Six strictly correlated electrons in a row of three model atoms

On a continuous line, the density ρ is a sum of normalized peaks, with weights 1 for exp(−2|x|), 2 for exp(−2|x − 6|) and 3 for exp(−|x − 12|). Pairs at distance d repel with w = 1/(d + 1). V is the least mean repulsion of any plan, a joint distribution of the six positions with density ρ.

Bounds on the repulsion are rounded outwards (lower ones down, upper ones up). Gaps come from the printed numbers.

Let N(x) be the mean number to the left of x. For falling, convex w, Seidl's plan is optimal (Colombo, De Pascale and Di Marino): draw t uniformly from (0, 1), and put the electrons where N(x) = t, t + 1, t + 2, t + 3, t + 4 and t + 5. It keeps the count in every interval as steady as whole numbers allow. Here the electrons' territories meet at x = 2.80, 6.00, 7.86, 11.59 and 12.41.

To bound its energy, cut t into K equal slices. Since w is convex, a pair's mean repulsion in a slice is at least w at its mean distance (Jensen), and at most the chord of w there, drawn across all distances that the positions' ranges allow (w at the least, if they are unbounded). For K = 5, with the chords from unrounded positions:
t | ranges of the positions | mean positions | repulsion ≥ | ≤
0 to 0.2 | −∞ to −0.46, 2.80 to 5.19, 6.00 to 6.11, 7.86 to 9.99, 11.59 to 11.78, 12.41 to 12.63 | −0.9582, 4.6965, 6.0515, 9.1642, 11.6885, 12.5129 | 2.943 | 3.224
0.2 to 0.4 | −0.46 to −0.11, 5.19 to 5.54, 6.11 to 6.25, 9.99 to 10.68, 11.78 to 11.93, 12.63 to 12.92 | −0.265, 5.385, 6.177, 10.372, 11.856, 12.766 | 3.191 | 3.231
0.4 to 0.6 | −0.11 to 0.11, 5.54 to 5.74, 6.25 to 6.45, 10.68 to 11.08, 11.93 to 12.07, 12.92 to 13.32 | 0.00, 5.65, 6.34, 10.89, 12.00, 13.11 | 3.242 | 3.274
0.6 to 0.8 | 0.11 to 0.46, 5.74 to 5.89, 6.45 to 6.78, 11.08 to 11.37, 12.07 to 12.22, 13.32 to 14.01 | 0.265, 5.818, 6.600, 11.234, 12.144, 13.629 | 3.162 | 3.200
0.8 to 1 | 0.46 to 2.80, 5.89 to 6.00, 6.78 to 7.86, 11.37 to 11.59, 12.22 to 12.41, 14.01 to ∞ | 0.949, 5.944, 7.166, 11.487, 12.312, 15.015 | 2.879 | 3.175

Averaging over the slices, with the last upper bound standing for V in gap/V:
K | V ≥ | V ≤ | gap/V | time
1 | 3.01 | 5.97 | 96% | 0.02 s
2 | 3.05 | 3.67 | 20% | 0.02 s
5 | 3.0834 | 3.2208 | 4.4% | 0.05 s
20 | 3.0957 | 3.1113 | 0.50% | 0.2 s
100 | 3.09720 | 3.09864 | 0.046% | 0.8 s
500 | 3.097326 | 3.097489 | 0.0053% | 4 s

The dual certificate is the Kantorovich potential u, whose slope at x is the leftward force from the other electrons when one is at x. With u(−∞) = 0, uncertified and from unrounded positions:
x | ρ | N(x) | the others | u′ | u
−1 | 0.14 | 0.068 | 4.6, 6.0, 8.9, 11.7, 12.5 | 0.06 | 0.56
0 | 1.0 | 0.500 | 5.7, 6.3, 10.9, 12.0, 13.1 | 0.06 | 0.62
1 | 0.14 | 0.932 | 6.0, 7.3, 11.5, 12.3, 15.1 | 0.07 | 0.68
2 | 0.019 | 0.991 | 6.0, 7.8, 11.6, 12.4, 17.1 | 0.08 | 0.75
3 | 0.0076 | 1.001 | −2.9, 6.0, 7.9, 11.6, 12.4 | 0.09 | 0.84
4 | 0.037 | 1.019 | −1.6, 6.0, 8.2, 11.6, 12.4 | 0.15 | 0.96
5 | 0.27 | 1.137 | −0.6, 6.1, 9.6, 11.7, 12.6 | 0.27 | 1.16
6 | 2.0 | 2.004 | −2.5, 3.3, 7.9, 11.6, 12.4 | 0.08 | 1.50
7 | 0.28 | 2.875 | 0.7, 5.9, 11.5, 12.3, 14.5 | −0.18 | 1.26
8 | 0.064 | 3.009 | −2.0, 3.7, 6.0, 11.6, 12.4 | −0.07 | 1.15
9 | 0.080 | 3.072 | −1.0, 4.7, 6.0, 11.7, 12.5 | 0.02 | 1.12
10 | 0.20 | 3.203 | −0.5, 5.2, 6.1, 11.8, 12.6 | 0.13 | 1.19
11 | 0.55 | 3.552 | 0.1, 5.7, 6.4, 12.0, 13.2 | 0.27 | 1.39
12 | 1.5 | 4.500 | 0.0, 5.7, 6.3, 10.9, 13.1 | −0.05 | 1.60
13 | 0.55 | 5.448 | −0.1, 5.6, 6.3, 10.8, 12.0 | −0.37 | 1.29
14 | 0.20 | 5.797 | 0.5, 5.9, 6.8, 11.4, 12.2 | −0.24 | 0.99
15 | 0.075 | 5.925 | 1.0, 6.0, 7.2, 11.5, 12.3 | −0.15 | 0.80
16 | 0.027 | 5.973 | 1.4, 6.0, 7.6, 11.6, 12.4 | −0.10 | 0.67
17 | 0.010 | 5.990 | 1.9, 6.0, 7.7, 11.6, 12.4 | −0.08 | 0.58

Moving the peaks, with their shapes fixed (K = 200):
centres | V ≥ | V ≤
0, 3, 6 | 4.26798 | 4.26867
0, 4.5, 9 | 3.51822 | 3.51879
0, 9, 18 | 2.65339 | 2.65404
0, 12, 24 | 2.42306 | 2.42384